The Hartree–Fock weight in guanine, from energy moments

Guanine, C₅H₅N₅O, has the SMILES Nc1nc2[nH]cnc2c(=O)[nH]1, whose order numbers its heavy atoms. It is held planar, with these (y, z) in Å: N1 (0.54, 2.85), C2 (0.20, 1.53), N3 (1.15, 0.62), C4 (0.65, −0.64), N5 (1.40, −1.80), C6 (0.50, −2.85), N7 (−0.75, −2.46), C8 (−0.68, −1.08), C9 (−1.72, −0.09), O10 (−2.94, −0.20), N11 (−1.14, 1.23), H on N1 (1.52, 3.07), H on N1 (−0.14, 3.59). The other hydrogens lie on the outer bisectors, with N–H = 1.01 Å and C–H = 1.09 Å. Ĥ is the Coulomb Hamiltonian of 8 of its 14 valence π electrons (70 electrons in all are frozen) in 8 orbitals: π₄² π₅² π₆² π₇² of Hartree–Fock (RHF) in 6-31G, and the 4 virtual π combinations closest to the STO-3G space. Its rounded integrals define a finite-basis problem, not the continuum one. Energies are in mEh, with totals counted from E(RHF) = −539.133 Eh. The Fock levels are π₄ −452 (44% on N1), π₅ −432 (44% on N11), π₆ −410 (41% on N5), π₇ −300 (24% on C8), π₈ 185 (28% on C4), π₉ 205 (26% on C9), π₁₀ 280 (31% on C6) and π₁₁ 406 (27% on C8). Percentages are uncertified weights of orbitals on atoms and, below, of vectors in excitations i → a of the RHF determinant (only the largest are listed).

ψ is the lowest of 1764 ¹A′ states (in Cs), with energy E₀. Bound w = |⟨Φ|ψ⟩|², for the RHF determinant Φ, from its Lanczos coefficients a_k (diagonal) and b_k, which encode its energy moments, and a sharp floor under the second level. Bounds are rounded outwards. Widths are taken from the printed bounds; other table entries, intermediate steps and diagnostics use unrounded values.

As exceptions, (V/D)², the share of the variance and the share of the slack come from the printed numbers.

The second ¹A′ level (76% π₇ → π₈), rounded down, is β = 214. A verified Cholesky factorization of Ĥ − β plus a rank-one term proves that only ψ lies below it (this step needs the whole matrix, and is not timed below). So w is Φ's whole weight below 214. These are the heaviest excitations in ψ, each with the norm V and mean energy D of its part of ĤΦ, and the first-order weight (V/D)² (all uncertified):
excitation | coupling V | energy D | (V/D)² | weight in ψ
π₇² → π₉² | 45 | 672 | 0.0045 | 0.0043
π₄ π₇ → π₉ π₁₀ | 49 | 982 | 0.0025 | 0.0042
π₇² → π₈² | 41 | 615 | 0.0044 | 0.0028
π₇² → π₁₀² | 46 | 794 | 0.0034 | 0.0028
π₅ π₇ → π₈ π₉ | 33 | 725 | 0.0021 | 0.0024

Their V² make up 20% of the variance, b₁² = 213.74². With a₁ = 0, Cantelli's inequality gives w ≥ 214²/(214² + 213.74²) ≈ 0.500. Next, a₂ = 936.10, so the Ritz values are 468.05 ∓ √(468.05² + 213.74²) = −46.49 and 982.59. As E₀ is below the first, averaging (Ĥ − 982.59)² in Φ gives w ≤ (213.74² + 982.59²)/1029.08² ≈ 0.955 (Gauss). For the other side, the pivots of the Lanczos matrix minus β start from d₁ = −214, with d₂ = 936.10 − 214 + 213.74²/214 = 935.6. Closing the chain with a* = β + b₂²/d₂ = 214 + 342.65²/935.6 = 339.5 makes β an eigenvalue, with the levels −64.4, 214 and 1126 (Gauss–Radau) and the lowest eigenvector (1, −0.3011, 0.2555). No spectrum with these moments has less weight below β (Chebyshev–Markov–Stieltjes), so w ≥ 1/(1 + 0.3011² + 0.2555²) ≈ 0.865.

Repeating this for 8 steps (8 ms to find a_k and b_k), the lowest levels also enclose E₀ (Lehmann, Ritz). The last column uses the uncertified w = 0.94128:
k | a_k | b_k | d_k | a* | E₀ ≥ | E₀ ≤ | w ≥ | w ≤ | width/(1 − w)
1 | 0 | 214 | −214 | 1 | −213.5 | 0 | 0.500 | 1 | 8.5
2 | 936 | 343 | 936 | 339 | −64.4 | −46.4 | 0.865 | 0.955 | 1.5
3 | 1488 | 588 | 1148 | 515 | −53.0 | −50.2 | 0.927 | 0.946 | 0.32
4 | 1671 | 774 | 1156 | 732 | −51.45 | −50.80 | 0.9376 | 0.9429 | 0.090
5 | 1943 | 891 | 1211 | 870 | −51.15 | −50.95 | 0.9402 | 0.9420 | 0.031
6 | 2014 | 983 | 1145 | 1058 | −51.070 | −51.008 | 0.94094 | 0.94162 | 0.012
7 | 2066 | 980 | 1008 | 1167 | −51.052 | −51.028 | 0.94115 | 0.94144 | 0.0049
8 | 2125 | 909 | 958 | 1076 | −51.0449 | −51.0372 | 0.94123 | 0.94135 | 0.0020

At k = 3, 75% of the slack is in the lower bound, whose spectrum puts 0.026 at 214. The true second level has 0.00052, and the heaviest excited levels have 0.0038 at 622 (6.1% π₅ π₇ → π₈ π₉), 0.0028 at 685 (7.4% π₄ π₇ → π₈ π₉) and 0.0027 at 766 (5.6% π₆ π₇ → π₁₀²), uncertified. Lowering β to 81 or 2 would leave w ≥ 0.889 or 0.706. Knowing E₀ = −51.04 would give Eckart's w ≥ 214/265.04 ≈ 0.807, and Gordon's w ≤ 1/(1 + (51.04/213.74)²) ≈ 0.947, and then [0.930, 0.943] at k = 2, [0.9395, 0.9417] at k = 3 and [0.94088, 0.94142] at k = 4.